A Delsarte–Yudin test of the axes through the 2-element subsets of 15 objects as a ground state of 1/(r² + 1) on ℝP¹³

N = 105 undirected axes in ℝ¹⁴ act as classical particles. Two at an angle θ have the distance r = sin θ. The energy E sums 1/(r² + 1) over all 5460 pairs, and E₀ is its minimum. The candidate is the axes through the vectors in ℝ¹⁵ with 2 entries 13 and 13 entries −2, normalized, in the hyperplane of zero sum.

Bounds are rounded outwards (lower ones down, upper ones up). Unlike other decimals, differences from a bound (also as percentages) use its printed value.

Each has squared length 390. Moving j of the positive entries, in C(2, j) C(13, j) ways, lowers the dot product by 225j, so the inner product of the unit vectors is 1 − (15/26)j. For axes these inner products are squared.

With t = cos²θ, a pair has f(t) = 1/(2 − t). The zonal polynomials of ℝP¹³ are P₁ = (14t − 1)/13, P₂ = (96t² − 32t + 1)/65, P₃ = (528t³ − 360t² + 54t − 1)/221, … Decimals are calculated from unrounded values, and then rounded.
t | partners n | f | P₁ | P₂ | P₃
4/169 | 78 | 169/334 | −113/2197 | 1693/371293 | 0.00037753
121/676 | 26 | 676/1231 | 509/4394 | −9437/371293 | 0.00072236
So E/N = ½ Σ n f = 11048713/411154. The candidate's structure factors S_k = 1 + Σ n P_k are S₁ = 0, S₂ = 19845/28561, S₃ = 1.0482, so it's a 1-design. Any configuration's S_k are sums of squares, and for h = Σ c_k P_k,
2E/N = 105c₀ − h(1) + Σ n (f − h) + Σ_(k≥1) c_k S_k.
A bound needs h ≤ f and c₁, c₂, … ≥ 0.

Interpolating f at its own 4/169, 4/169, 121/676, 121/676 gives Newton coefficients 169/334, 28561/111556, 0.1405948, 0.07720719, and h = 0.5197973 + 0.2792743 P₁ + 0.1190053 P₂ + 0.03231589 P₃. It proves E₀/N ≥ 26.8141, and misses the candidate by (c₂S₂ + c₃S₃)/2 ≈ 0.0583.

With S₁ = 0 the 104 partners have the mean t = 1/16, so Jensen's inequality suggests a tangent there. At t = 1/16, f = 16/31 and f′ = 256/961, so the tangent is h = 3488/6727 + (1664/6727) P₁. The slack f − h = (256/961)(t − 1/16)²/(2 − t) is nonnegative on [0, 1). Hence E₀/N ≥ (105c₀ − h(1))/2 = (105 × 3488/6727 − 736/961)/2, and
26.8387 ≤ E₀/N ≤ 26.8725.

These bounds differ by 0.0338, which is 21% of the 0.158 saved over random positions. Of the slack, 23.5% comes from t = 4/169 and 76.5% from t = 121/676. The candidate is not a ground state: numerical descent reaches a verified E/N ≤ 26.8473, which is below the candidate's E/N by 0.0251, or 74% of the gap. So 26.8387 ≤ E₀/N ≤ 26.8473.